Choosing operators to bound an observable: one C=C bond and one C–H σ bond of allyl chloride with its H5–C1–C2–C3 dihedral at 100°

Allyl chloride (C₃H₅Cl, SMILES C=CCCl, with its heavy atoms numbered from the left), turned about its C1–C2 bond so that the dihedral H5–C1–C2–C3 is 100° (from 180°). Bond lengths in Å: C1–C2 1.32; C1–H5 1.08. We keep 6 electrons in 6 localized RHF/6-31G orbitals, and freeze the other 34. Filled in the mean field: 1 = σ(C1–C2), 2 = σ(C1–H5), 3 = π(C1–C2). Empty: 4 = π*(C1–C2), 5 = σ*(C1–H5), 6 = σ*(C1–C2).

Let a_p and b_p remove an up and a down electron from orbital p, and E_pq = a_p†a_q + b_p†b_q. Then H = Σ h_pq E_pq + ½ Σ (pq|rs) (E_pq E_rs − δ_qr E_ps) is defined by these rounded integrals, with h_pq = h_qp and (pq|rs) = (qp|rs) = (rs|pq). Any others are set to zero. That can drop small repulsion integrals, apart from their mean field, which we add to h. With that and the rounding, this H is only a model of the active space. Energies are in millihartree.
h11 = −3437, h22 = −2900, h33 = −2489, h44 = −2343, h55 = −2039, h66 = −2115, h12 = −135, h15 = −52, h16 = −172, h23 = −68, h24 = −20, h25 = −334, h26 = −100, h34 = −197, h45 = 126, h46 = 1, h56 = −48
(11|11) = 763, (11|22) = 413, (11|33) = 506, (11|44) = 527, (11|55) = 420, (11|66) = 683, (22|22) = 685, (22|33) = 374, (22|44) = 394, (22|55) = 641, (22|66) = 426, (33|33) = 440, (33|44) = 461, (33|55) = 368, (33|66) = 490, (44|44) = 503, (44|55) = 389, (44|66) = 530, (55|55) = 648, (55|66) = 431, (66|66) = 665
(12|12) = 16, (13|13) = 57, (14|14) = 30, (15|15) = 19, (16|16) = 145, (23|23) = 20, (24|24) = 25, (25|25) = 160, (26|26) = 22, (34|34) = 138, (36|36) = 27, (45|45) = 17, (46|46) = 42, (56|56) = 22
(11|25) = 103, (11|26) = 33, (22|12) = 24, (22|15) = 26, (22|16) = 86, (22|24) = 20, (22|34) = 109, (33|25) = 71, (33|26) = 17, (44|25) = 84, (44|26) = 16, (55|12) = 17, (55|15) = 20, (55|16) = 91, (55|24) = 17, (55|25) = −15, (55|34) = 105, (66|25) = 107, (66|26) = 24
(12|15) = 16, (13|24) = 17, (13|46) = 44, (14|36) = 28, (15|56) = 17, (16|25) = 37, (16|34) = 107, (23|24) = 21, (23|45) = 15, (24|45) = 17, (25|34) = 35, (26|56) = 18

E₀ is the lowest energy of this finite-basis H for 6 electrons with total spin 0. ⟨H⟩ is linear in the moments γ_pq = ⟨E_pq⟩ and Γ(pq|rs) = ⟨E_pq E_rs⟩ − δ_qr γ_ps, the spin-free one- and two-electron reduced density matrices (RDMs). As H is real, we can take the state to be real, with γ_pq = γ_qp and Γ(pq|rs) = Γ(rs|pq) = Γ(qp|sr). Minimizing ⟨H⟩ over all values of the moments that meet a chosen set of necessary conditions is a semidefinite program, and gives a lower bound (the variational 2-RDM method, or bootstrap).

Our operators are the excitations E_pq, the triplet excitations M_pq = √6 b_p†a_q, the singlet pairs S_pq = b_q a_p + b_p a_q, the triplet pairs T_pq = √6 a_q a_p, the hole pairs S† and T†, and c_p = √2 a_p and c†. The square roots only clear fractions. Averaging a state over all directions of its spin leaves γ and Γ unchanged, so we always do so, for trial states too. Then γ and Γ determine the averages of our operators' products. Normal ordering gives
⟨E_pq†E_rs⟩ = δ_pr γ_qs + Γ(qp|rs)
⟨M_pq†M_rs⟩ = 3δ_pr γ_qs − Γ(qp|rs) − 2Γ(qs|rp)
⟨S_pq†S_rs⟩ = Γ(pr|qs) + Γ(ps|qr)
⟨T_pq†T_rs⟩ = Γ(pr|qs) − Γ(ps|qr)
For holes, add 2δ_pq w_rs + 2δ_rs w_pq − δ_ps w_rq − δ_rq w_ps to each Γ(pq|rs), where w = δ − γ.

The N-representability conditions that we impose are:
- Sum rules, two for the number of electrons and one for the total spin: Σ γ_pp = 6, Σ_r Γ(pq|rr) = 5γ_pq and Σ_r Γ(pr|rq) = −γ_pq.
- Box bounds: 0 ≤ γ_pp ≤ 2, 0 ≤ Γ(pp|qq) ≤ 4, and any other γ is within ±1 and Γ within ±2.
- ⟨A†A⟩ ≥ 0 for each single operator A above.
- The square O†O has ⟨O†O⟩ ≥ 0 for every real combination O of the operators in a chosen basis, so that their moment matrix ⟨A†B⟩ is positive semidefinite. It has a block for each type of operator, and the constant 1 counts as type E. Complete blocks give the P (S, T), Q (S†, T†) and G (E, M) conditions.

This H is small enough to diagonalize, so we do that first. To make a trial state, we take the main kets of the exact lowest state, and optimize and round their amplitudes. This trial state, which we don't normalize, gives an upper bound. In its kets, pq creates the singlet pair a_p†b_q† + a_q†b_p†, and pp creates a_p†b_p†.
ψ = 200|11 22 33⟩ − 45|11 22 44⟩ − 18|11 33 55⟩ − 10|22 33 66⟩ + 6|11 22 45⟩ − 5|11 23 44⟩ + 5|13 22 46⟩ − 5|16 22 34⟩ + 4|11 44 55⟩ − 3|11 33 44⟩ − 3|22 33 44⟩ + 3|22 44 66⟩ − 2|11 22 66⟩ + 2|11 23 45⟩ − 2|11 25 34⟩ + 2|11 33 45⟩ − 2|16 25 33⟩ − |11 23 55⟩ − |11 33 66⟩ + |16 25 44⟩ + |16 34 55⟩ − |22 33 55⟩ + |33 55 66⟩
Its energy is U ≈ −10852.660, and its correlation energy, counted from its first ket, is 75. The orbitals hold 1.99, 1.98, 1.89, 0.11, 0.02 and 0.01 electrons. By the gap we mean U minus the lower bound, and by a gain or loss a rise or fall of the lower bound. We also solve with complete blocks beforehand, and use that bound and E₀ to judge our progress and decide when to stop.

We want to bound X = Γ(34|34) in the lowest state with this number and spin. It is twice the amplitude for moving a pair between orbitals 3 and 4, and is −0.42 in ψ. That lowest state has ⟨H⟩ ≤ U, so we add that to the conditions, and find the least and the greatest X that they allow. We start from the 105 operators that come nearest to annihilating ψ, add 8 by a greedy search for the energy's bound, and drop 22 that add little to it. That gives this basis:
Block E: all but the constant, E11, E22, E33, E42, E51, E53, E56, E62 and E63
Block M: all but M16, M22, M32, M35, M41, M42, M43, M51, M52, M53, M54, M61, M62 and M63
Block S: S16, S22, S24, S25, S34, S35, S44, S45, S55, S66
Block S†: all but S15†, S45†, S46† and S56†
Block T: T15, T25, T26, T35, T36, T45
Block T†: all but T23†, T35†, T36†, T45†, T46† and T56†

We first find the interval that complete blocks allow, so that we can stop if ours gets nearly as narrow. At each step we look for single operators or groups of up to three that would rule out the solution at either end, and shortlist them by cheap estimates that use ψ. We try each candidate by solving for both ends again, and keep the one that narrows the interval most per operator. Those that we show or work through are picked afterwards: the winner, the best for each end and for the energy, and a sample that favours the better ones. We give each with the lowest eigenvalue that its block would have at each end's solution, and with what it would gain for the energy's own lower bound. The ends are rounded outwards, and their rises and falls follow from the rounded ends. Choices are made before rounding, and ties or very near ties are broken arbitrarily. Gains, losses and computed bounds follow from the rounded gaps, so a very small gain or loss shows as zero. Moments, matrix entries, weights and other diagnostics are each rounded from unrounded values, so they can disagree in the last digits, or show as zero when small. Numbers are computed in floating point unless they are called proved. Proved bounds are also rounded outwards, and the proof rounds U up. By the minimizer we mean the optimal moments, taken near their analytic centre if they aren't unique.

Step 1. Now −0.820 ≤ X ≤ 0.108, and the gap is 34.8. We try 26 candidates, and show 9.
The solution with the least X has Γ(35|65) = −0.056 (0.00 in ψ; coefficient 0 in ⟨H⟩), γ55 = 0.08, γ66 = 0.024, Γ(35|53) = −0.04 and Γ(56|65) = −0.019. For O = E56 + 0.8 E35,
⟨O†O⟩ = [γ66 + Γ(56|65)] + 0.64[γ55 + Γ(35|53)] + 1.6Γ(35|65) = 0.005 + 0.026 − 0.090 = −0.059, against 0.014 in ψ.
add | eigenvalue at the least X | at the greatest | rise of the least X | fall of the greatest | gain for the energy
E11, E22 | −0.049 | −0.065 | 0.033 | 0.093 | 7.7
E22 | −0.0077 | −0.024 | 0.001 | 0.010 | 0.2
E56 | −0.056 | −0.021 | 0.001 | 0.005 | 0.2
M35 | −0.13 | −0.021 | 0.000 | 0.001 | 0.1
M41 | −0.035 | −0.14 | 0.001 | 0.055 | 2.7
S11 | −0.032 | −0.020 | 0.005 | 0.012 | 1.7
S13, S46, S56 | −0.051 | −0.18 | 0.009 | 0.105 | 6.1
S23 | −0.0065 | −0.033 | 0.002 | 0.004 | 0.4
S46† | −0.072 | −0.19 | 0.027 | 0.160 | 10.5
We keep S46†, which puts a singlet pair into π*(C1–C2) and σ*(C1–C2).

Step 2. Now −0.793 ≤ X ≤ −0.052, and the gap is 24.30. We try 25 candidates, and show 8.
The solution with the least X has Γ(34|34) = −0.79 (−0.42 in ψ; coefficient 138 in ⟨H⟩, counting every term with this moment) and Γ(33|33) = 1.55 (1.88 in ψ). For A = S33†, B = S44† and C = S45†,
⟨A†A⟩ = 4 − 4γ33 + 2Γ(33|33) = 0.83
⟨A†B⟩ = 2Γ(34|34) = −1.58, ⟨B†B⟩ = 4 − 4γ44 + 2Γ(44|44) = 3.08
⟨A†C⟩ = 2Γ(34|35) = 0.42, ⟨B†C⟩ = −2γ45 + 2Γ(44|45) = 0.03, ⟨C†C⟩ = 2 − γ44 − γ55 + Γ(44|55) + Γ(45|54) = 1.59
So O = A + 0.5B − 0.3C has ⟨O†O⟩ = −0.10, against 0.39 in ψ.
add | at the least | at the greatest | rise | fall | energy
E11, E22 | −0.048 | −0.038 | 0.035 | 0.062 | 5.50
E42 | −0.015 | −0.0056 | 0.009 | 0.004 | 0.83
E63 | −0.015 | −0.029 | 0.007 | 0.016 | 1.34
M32 | −0.022 | −0.0065 | 0.009 | 0.004 | 0.83
M54 | −0.036 | −0.018 | 0.006 | 0.005 | 0.68
S36 | −0.085 | −0.014 | 0.001 | 0.000 | 0.04
S45† | −0.11 | −0.021 | 0.025 | 0.003 | 1.18
T24 | −0.038 | −0.024 | 0.011 | 0.012 | 1.35
We keep E11 and E22.

Step 3. Now −0.758 ≤ X ≤ −0.114, and the gap is 18.80. We try 22 candidates, and show 6.
The solution with the least X has Γ(34|34) = −0.76 (−0.42 in ψ; coefficient 138 in ⟨H⟩) and Γ(33|33) = 1.60 (1.88 in ψ). For A = S33†, B = S44† and C = S45†,
⟨A†A⟩ = 4 − 4γ33 + 2Γ(33|33) = 0.736
⟨A†B⟩ = 2Γ(34|34) = −1.515, ⟨B†B⟩ = 4 − 4γ44 + 2Γ(44|44) = 3.19
⟨A†C⟩ = 2Γ(34|35) = 0.39, ⟨B†C⟩ = −2γ45 + 2Γ(44|45) = 0.03, ⟨C†C⟩ = 2 − γ44 − γ55 + Γ(44|55) + Γ(45|54) = 1.64
So O = A + 0.5B − 0.2C has ⟨O†O⟩ = −0.078, against 0.32 in ψ.
add | at the least | at the greatest | rise | fall | energy
E42 | −0.014 | −0.0073 | 0.009 | 0.008 | 0.75
E63 | −0.016 | −0.028 | 0.008 | 0.024 | 1.56
M41 | −0.0059 | −0.013 | 0.001 | 0.003 | 0.20
M63 | −0.026 | −0.076 | 0.002 | 0.016 | 0.50
S33 | −0.15 | −0.065 | 0.021 | 0.024 | 1.90
S45† | −0.093 | −0.028 | 0.034 | 0.006 | 1.52
We keep S33, which takes a singlet pair from π(C1–C2).

Step 4. Now −0.737 ≤ X ≤ −0.138, and the gap is 16.90. We try 19 candidates, and show 7.
The solution with the least X has Γ(34|34) = −0.736 (−0.42 in ψ; coefficient 138 in ⟨H⟩), Γ(22|33) = 3.24, Γ(23|32) = −1.61, Γ(23|33) = 0.02, Γ(24|34) = 0.132, Γ(33|33) = 1.63 and Γ(44|44) = 0.333. For O = S44 + 0.4 S33 − 0.17 S23,
⟨O†O⟩ = 2Γ(44|44) + 0.32Γ(33|33) + 0.0289[Γ(22|33) + Γ(23|32)] + 1.6Γ(34|34) − 0.68Γ(24|34) − 0.272Γ(23|33) = 0.666 + 0.522 + 0.047 − 1.178 − 0.090 − 0.005 = −0.038, against 0.14 in ψ.
add | at the least | at the greatest | rise | fall | energy
E33 | −0.020 | −0.019 | 0.009 | 0.016 | 1.22
E53 | −0.021 | −0.0088 | 0.015 | 0.008 | 1.21
M52 | −0.032 | −0.016 | 0.004 | 0.002 | 0.27
M54 | −0.053 | −0.026 | 0.020 | 0.013 | 1.82
S11 | −0.020 | −0.020 | 0.009 | 0.018 | 1.47
S23 | −0.046 | −0.013 | 0.018 | 0.003 | 0.69
S45† | −0.073 | −0.020 | 0.037 | 0.006 | 1.95
We keep S45†, which puts a singlet pair into π*(C1–C2) and σ*(C1–H5).

Step 5. Now −0.700 ≤ X ≤ −0.144, and the gap is 14.95. We try 18 candidates, and show 9.
The solution with the greatest X has Γ(36|36) = −0.100 (−0.02 in ψ; coefficient 27 in ⟨H⟩), Γ(16|16) = −0.127 (−0.100 in ψ; coefficient 145 in ⟨H⟩), Γ(11|11) = 1.96, Γ(13|13) = 0.01, Γ(33|33) = 1.93 and Γ(66|66) = 0.0067. For O = S66 + 0.06 S11 + 0.05 S33,
⟨O†O⟩ = 2Γ(66|66) + 0.0072Γ(11|11) + 0.005Γ(33|33) + 0.24Γ(16|16) + 0.2Γ(36|36) + 0.012Γ(13|13) = 0.0134 + 0.0141 + 0.0097 − 0.0305 − 0.0200 + 0.0001 = −0.0132, against 0.0066 in ψ.
add | at the least | at the greatest | rise | fall | energy
1 | −0.0044 | −0.0035 | 0.010 | 0.016 | 1.29
E42 | −0.0077 | −0.0080 | 0.003 | 0.004 | 0.49
E56 | −0.076 | −0.023 | 0.003 | 0.004 | 0.34
E63 | −0.0024 | −0.0077 | 0.001 | 0.010 | 0.36
M32 | −0.018 | −0.0059 | 0.016 | 0.006 | 1.10
M41 | −0.0026 | −0.013 | 0.000 | 0.002 | 0.12
S11 | −0.023 | −0.020 | 0.011 | 0.019 | 1.60
S36 | −0.15 | −0.039 | 0.000 | 0.000 | 0.04
T35† | −0.023 | −0.010 | 0.009 | 0.004 | 0.66
We keep S11, which takes a singlet pair from σ(C1–C2).

Step 6. Now −0.689 ≤ X ≤ −0.163, and the gap is 13.35. We try 18 candidates, and show 9.
The solution with the greatest X has γ44 = 0.05 (0.11 in ψ) and Γ(14|36) = −0.06 (0.00 in ψ; coefficient 56 in ⟨H⟩). For A = E36, B = E14, C = E63 and D = E41,
⟨A†A⟩ = γ66 + Γ(36|63) = 0.0023
⟨A†B⟩ = Γ(14|63) = 0.0005, ⟨B†B⟩ = γ44 + Γ(14|41) = 0.0021
⟨A†C⟩ = Γ(36|36) = −0.071, ⟨B†C⟩ = Γ(14|36) = −0.061, ⟨C†C⟩ = γ33 + Γ(36|63) = 1.94
⟨A†D⟩ = Γ(14|36) = −0.061, ⟨B†D⟩ = Γ(14|14) = −0.031, ⟨C†D⟩ = Γ(14|63) = 0.00, ⟨D†D⟩ = γ11 + Γ(14|41) = 1.93
So O = A + 0.7B + 0.06C + 0.04D has ⟨O†O⟩ = −0.0062, against 0.0073 in ψ.
add | at the least | at the greatest | rise | fall | energy
1 | −0.0035 | −0.0032 | 0.007 | 0.016 | 0.84
E33 | −0.016 | −0.017 | 0.007 | 0.016 | 0.84
E53 | −0.017 | −0.012 | 0.005 | 0.009 | 0.91
E63 | −0.0026 | −0.0053 | 0.001 | 0.008 | 0.23
M54 | −0.031 | −0.028 | 0.010 | 0.014 | 1.24
M32 | −0.019 | −0.0058 | 0.017 | 0.007 | 1.12
M52 | −0.024 | −0.021 | 0.006 | 0.004 | 0.48
S36 | −0.26 | −0.048 | 0.000 | 0.001 | 0.05
T24 | −0.012 | −0.012 | 0.004 | 0.009 | 0.71
We keep M54, which moves an electron from π*(C1–C2) to σ*(C1–H5) and flips its spin.

Step 7. Now −0.679 ≤ X ≤ −0.177, and the gap is 12.11. We try 23 candidates, and show 7.
The solution with the greatest X has Γ(15|22) = −0.027 (0.000 in ψ; coefficient 52 in ⟨H⟩) and γ55 = 0.029 (0.020 in ψ). For A = E55, B = E22, C = E15 and D = 1,
⟨A†A⟩ = γ55 + Γ(55|55) = 0.0504
⟨A†B⟩ = Γ(22|55) = 0.0064, ⟨B†B⟩ = γ22 + Γ(22|22) = 3.9387
⟨A†C⟩ = Γ(15|55) = −0.0043, ⟨B†C⟩ = Γ(15|22) = −0.0271, ⟨C†C⟩ = γ55 + Γ(15|51) = 0.0080
⟨A†D⟩ = γ55 = 0.02909, ⟨B†D⟩ = γ22 = 1.9713, ⟨C†D⟩ = γ15 = −0.0124, ⟨D†D⟩ = 1
So O = A + 0.93B + 0.7C − 1.85D has ⟨O†O⟩ = −0.0048, against 0.0043 in ψ.
add | at the least | at the greatest | rise | fall | energy
1 | −0.0042 | −0.0030 | 0.011 | 0.016 | 1.27
E33 | −0.021 | −0.016 | 0.011 | 0.016 | 1.27
E56 | −0.13 | −0.030 | 0.002 | 0.002 | 0.22
M32 | −0.016 | −0.0040 | 0.013 | 0.004 | 0.75
M41 | −0.0016 | −0.012 | 0.000 | 0.002 | 0.01
S26 | −0.0021 | −0.0069 | 0.000 | 0.000 | 0.02
S36 | −0.27 | −0.063 | 0.000 | 0.000 | 0.05
We keep the constant.

Step 8. Now −0.668 ≤ X ≤ −0.193, and the gap is 10.84. We try 25 candidates, and show 6.
The solution with the greatest X has γ44 = 0.05 (0.11 in ψ). For A = E24, B = E35 and C = E42,
⟨A†A⟩ = γ44 + Γ(24|42) = 0.0063
⟨A†B⟩ = Γ(24|53) = 0.0028, ⟨B†B⟩ = γ55 + Γ(35|53) = 0.0075
⟨A†C⟩ = Γ(24|24) = −0.086, ⟨B†C⟩ = Γ(24|35) = 0.087, ⟨C†C⟩ = γ22 + Γ(24|42) = 1.93
So O = A − 0.9B + 0.1C has ⟨O†O⟩ = −0.0062, against 0.015 in ψ.
add | at the least | at the greatest | rise | fall | energy
E42 | −0.010 | −0.012 | 0.005 | 0.008 | 0.65
M16 | −0.013 | −0.0050 | 0.001 | 0.001 | 0.10
M32 | −0.018 | −0.0050 | 0.015 | 0.007 | 0.84
S23 | −0.020 | −0.0060 | 0.008 | 0.002 | 0.35
S46 | −0.0020 | −0.0033 | 0.000 | 0.001 | 0.01
T24, T34, T56 | −0.0087 | −0.0032 | 0.001 | 0.001 | 0.03
We keep M32, which moves an electron from σ(C1–H5) to π(C1–C2) and flips its spin.

Step 9. Now −0.653 ≤ X ≤ −0.200, and the gap is 10.00. We try 23 candidates, and show 6.
The solution with the greatest X has γ44 = 0.05 (0.11 in ψ). For A = E24, B = E16, C = E35 and D = E53,
⟨A†A⟩ = γ44 + Γ(24|42) = 0.0066
⟨A†B⟩ = Γ(16|42) = −0.0088, ⟨B†B⟩ = γ66 + Γ(16|61) = 0.025
⟨A†C⟩ = Γ(24|53) = 0.0018, ⟨B†C⟩ = Γ(16|53) = −0.009, ⟨C†C⟩ = γ55 + Γ(35|53) = 0.008
⟨A†D⟩ = Γ(24|35) = 0.081, ⟨B†D⟩ = Γ(16|35) = 0.099, ⟨C†D⟩ = Γ(35|35) = 0.024, ⟨D†D⟩ = γ33 + Γ(35|53) = 1.94
So O = A + 0.7B + 0.5C − 0.1D has ⟨O†O⟩ = −0.0090, against 0.023 in ψ.
add | at the least | at the greatest | rise | fall | energy
E53 | −0.0087 | −0.0093 | 0.006 | 0.007 | 0.75
E63 | −0.0018 | −0.0038 | 0.001 | 0.006 | 0.22
M52 | −0.022 | −0.023 | 0.004 | 0.003 | 0.22
S23 | −0.011 | −0.0042 | 0.003 | 0.001 | 0.13
S56 | −0.0042 | −0.0084 | 0.000 | 0.000 | 0.01
T24 | −0.0047 | −0.0021 | 0.000 | 0.000 | 0.05
We keep E53, which moves an electron from π(C1–C2) to σ*(C1–H5).

Step 10. Now −0.647 ≤ X ≤ −0.207, and the gap is 9.25. We try 20 candidates, and show 5.
The solution with the greatest X has Γ(16|61) = 0.007 (0.004 in ψ; coefficient 145 in ⟨H⟩) and Γ(12|65) = 0.0030 (−0.0002 in ψ; coefficient 0 in ⟨H⟩). For A = T16 and B = T25,
⟨A†A⟩ = Γ(11|66) − Γ(16|61) = 0
⟨A†B⟩ = Γ(12|65) − Γ(15|62) = 0.0045, ⟨B†B⟩ = Γ(22|55) − Γ(25|52) = 0.007
So O = A − 0.5B has ⟨O†O⟩ = −0.0028, against 0.0057 in ψ.
add | at the least | at the greatest | rise | fall | energy
E42 | −0.0061 | −0.0066 | 0.004 | 0.005 | 0.43
E63 | −0.0024 | −0.0039 | 0.002 | 0.007 | 0.29
M52 | −0.016 | −0.018 | 0.003 | 0.004 | 0.17
S56 | −0.0044 | −0.0058 | 0.001 | 0.000 | 0.02
T16 | −0.0028 | −0.0025 | 0.001 | 0.001 | 0.10
We keep E42, which moves an electron from σ(C1–H5) to π*(C1–C2).

Step 11. Now −0.643 ≤ X ≤ −0.212, and the gap is 8.82. We try 21 candidates, and show 8.
The solution with the greatest X has γ44 = 0.05 (0.11 in ψ). For A = E36, B = E14 and C = E63,
⟨A†A⟩ = γ66 + Γ(36|63) = 0.0019
⟨A†B⟩ = Γ(14|63) = −0.0005, ⟨B†B⟩ = γ44 + Γ(14|41) = 0.0018
⟨A†C⟩ = Γ(36|36) = −0.065, ⟨B†C⟩ = Γ(14|36) = −0.048, ⟨C†C⟩ = γ33 + Γ(36|63) = 1.94
So O = A + 0.8B + 0.05C has ⟨O†O⟩ = −0.0032, against 0.0043 in ψ.
add | at the least | at the greatest | rise | fall | energy
E63 | −0.0026 | −0.0035 | 0.002 | 0.007 | 0.31
M52 | −0.013 | −0.017 | 0.002 | 0.003 | 0.14
S36 | −0.061 | −0.034 | 0.000 | 0.000 | 0.01
S56 | −0.0038 | −0.0069 | 0.000 | 0.001 | 0.02
T14, T24, T56 | −0.0017 | −0.010 | 0.000 | 0.001 | 0.02
T14, T56 | 0.0009 | −0.0079 | 0.000 | 0.000 | 0.00
T16 | −0.0035 | −0.0025 | 0.001 | 0.001 | 0.12
T35† | −0.0037 | −0.0041 | 0.001 | 0.002 | 0.11
We keep E63, which moves an electron from π(C1–C2) to σ*(C1–C2).

Step 12. Now −0.641 ≤ X ≤ −0.219, and the gap is 8.51. We try 24 candidates, and show 10.
The solution with the greatest X has γ33 = 1.96 (1.89 in ψ). For A = T34†, B = T16† and C = T35†,
⟨A†A⟩ = 6 − 3γ33 − 3γ44 + Γ(33|44) − Γ(34|43) = 0.0075
⟨A†B⟩ = Γ(13|64) − Γ(14|63) = −0.0059, ⟨B†B⟩ = 6 − 3γ11 − 3γ66 + Γ(11|66) − Γ(16|61) = 0.009
⟨A†C⟩ = −3γ45 + Γ(33|45) − Γ(34|53) = 0.0244, ⟨B†C⟩ = Γ(13|65) − Γ(15|63) = 0.004, ⟨C†C⟩ = 6 − 3γ33 − 3γ55 + Γ(33|55) − Γ(35|53) = 0.111
So O = A + 0.6B − 0.2C has ⟨O†O⟩ = −0.0026, against 0.0041 in ψ.
add | at the least | at the greatest | rise | fall | energy
E56 | −0.036 | −0.019 | 0.002 | 0.003 | 0.16
M16 | −0.0095 | −0.0066 | 0.001 | 0.001 | 0.06
M35 | −0.10 | −0.045 | 0.001 | 0.001 | 0.11
M43 | −0.018 | −0.0036 | 0.001 | 0.000 | 0.05
M52 | −0.013 | −0.017 | 0.002 | 0.002 | 0.15
S14 | −0.0020 | −0.0053 | 0.000 | 0.000 | 0.06
T14, T24 | −0.0014 | −0.0066 | 0.000 | 0.001 | 0.04
T16 | −0.0032 | −0.0031 | 0.001 | 0.000 | 0.11
T24 | −0.0013 | −0.0026 | 0.000 | 0.000 | 0.03
T35† | −0.0040 | −0.0040 | 0.001 | 0.001 | 0.12
We keep E56, which moves an electron from σ*(C1–C2) to σ*(C1–H5).

Step 13. Now −0.639 ≤ X ≤ −0.222, and the gap is 8.35. We try 25 candidates, and show 6.
The solution with the least X has Γ(34|34) = −0.64 (−0.42 in ψ; coefficient 138 in ⟨H⟩) and Γ(14|36) = −0.07 (0.00 in ψ; coefficient 56 in ⟨H⟩). For A = M16, B = M34, C = M43 and D = M61,
⟨A†A⟩ = 3γ66 − 2Γ(11|66) − Γ(16|61) = 0.032
⟨A†B⟩ = −2Γ(13|46) − Γ(16|43) = 0.059, ⟨B†B⟩ = 3γ44 − 2Γ(33|44) − Γ(34|43) = 0.73
⟨A†C⟩ = −2Γ(14|36) − Γ(16|34) = 0.255, ⟨B†C⟩ = −3Γ(34|34) = 1.92, ⟨C†C⟩ = 3γ33 − 2Γ(33|44) − Γ(34|43) = 5.22
⟨A†D⟩ = −3Γ(16|16) = 0.42, ⟨B†D⟩ = −2Γ(14|36) − Γ(16|34) = 0.26, ⟨C†D⟩ = −2Γ(13|46) − Γ(16|43) = 0.06, ⟨D†D⟩ = 3γ11 − 2Γ(11|66) − Γ(16|61) = 5.94
So O = A + 0.7B − 0.3C − 0.1D has ⟨O†O⟩ = −0.075, against 0.090 in ψ.
add | at the least | at the greatest | rise | fall | energy
M16 | −0.010 | −0.0079 | 0.001 | 0.001 | 0.07
M16, M43, M61 | −0.051 | −0.030 | 0.020 | 0.014 | 2.00
M52 | −0.012 | −0.0057 | 0.002 | 0.001 | 0.12
M63 | −0.000080 | −0.0037 | 0.000 | 0.000 | 0.00
S13, S46 | −0.0085 | −0.016 | 0.007 | 0.014 | 0.55
T16, T24 | −0.0035 | −0.0060 | 0.001 | 0.001 | 0.13
We keep M16, M43 and M61.

Step 14. Now −0.619 ≤ X ≤ −0.236, and the gap is 6.35. We try 24 candidates, and show 6.
The solution with the greatest X has Γ(15|26) = 0.12 (0.02 in ψ; coefficient 0 in ⟨H⟩). For A = E15 and B = E62,
⟨A†A⟩ = γ55 + Γ(15|51) = 0.0040
⟨A†B⟩ = Γ(15|26) = 0.125, ⟨B†B⟩ = γ22 + Γ(26|62) = 1.96
So O = A − 0.06B has ⟨O†O⟩ = −0.0039, against 0.0050 in ψ.
add | at the least | at the greatest | rise | fall | energy
E51 | −0.012 | −0.0076 | 0.002 | 0.001 | 0.09
E62 | −0.011 | −0.0075 | 0.003 | 0.001 | 0.15
S13, S46 | −0.0035 | −0.010 | 0.000 | 0.006 | 0.03
S23 | −0.0011 | −0.0020 | 0.000 | 0.000 | 0.01
S46 | −0.00039 | −0.00085 | 0.000 | 0.000 | 0.01
T35† | −0.0047 | −0.0032 | 0.002 | 0.002 | 0.22
We keep E62, which moves an electron from σ(C1–H5) to σ*(C1–C2).

Step 15. Now −0.616 ≤ X ≤ −0.237, and the gap is 6.20. We try 23 candidates, and show 6.
The solution with the greatest X has γ33 = 1.95 (1.89 in ψ). For A = T34†, B = T16† and C = T35†,
⟨A†A⟩ = 6 − 3γ33 − 3γ44 + Γ(33|44) − Γ(34|43) = 0.0088
⟨A†B⟩ = Γ(13|64) − Γ(14|63) = −0.0060, ⟨B†B⟩ = 6 − 3γ11 − 3γ66 + Γ(11|66) − Γ(16|61) = 0.0051
⟨A†C⟩ = −3γ45 + Γ(33|45) − Γ(34|53) = 0.029, ⟨B†C⟩ = Γ(13|65) − Γ(15|63) = −0.001, ⟨C†C⟩ = 6 − 3γ33 − 3γ55 + Γ(33|55) − Γ(35|53) = 0.13
So O = A + 0.8B − 0.2C has ⟨O†O⟩ = −0.0036, against 0.0041 in ψ.
add | at the least | at the greatest | rise | fall | energy
E51 | −0.0039 | −0.0022 | 0.001 | 0.001 | 0.06
M42 | −0.0021 | −0.0012 | 0.000 | 0.001 | 0.06
S13, S46 | −0.0048 | −0.010 | 0.000 | 0.006 | 0.03
T16, T24 | −0.0037 | −0.0050 | 0.001 | 0.002 | 0.12
T16, T24, T34 | −0.0050 | −0.0065 | 0.002 | 0.005 | 0.30
T35† | −0.0044 | −0.0032 | 0.002 | 0.003 | 0.23
We keep T35†, which puts a triplet pair into π(C1–C2) and σ*(C1–H5).

We have added 18 operators. We stop here, because little is left to gain in this way. A greedy search for the energy's bound, in which we allow larger groups, would have added the constant, E11, E22, E42, E53, E56, E63, M16, M32, M43, M52, M54, M61, S11, S33, S45†, S46† and T35† instead.
basis | least X | greatest X | energy's gap
chosen for X | −0.62 | −0.24 | 5.97
chosen for the energy | −0.62 | −0.23 | 5.96
complete | −0.61 | −0.25 | 5.28

For a proof, we bound H + fX from below with our basis, where 1/|f| is about the multiplier of the energy condition at each end. The certificates, rounded to rational numbers and verified in exact arithmetic, prove that in every state with this number and spin:
⟨H⟩ + 75X ≥ −10898.7, so ⟨H⟩ ≤ −10852.6 gives X ≥ −0.62.
⟨H⟩ − 56X ≥ −10839.3, so ⟨H⟩ ≤ −10852.6 gives X ≤ −0.23.
So we have proved −0.62 ≤ X ≤ −0.23 in the lowest state of this H with this number and spin. The exact state from our earlier diagonalization has X ≈ −0.42.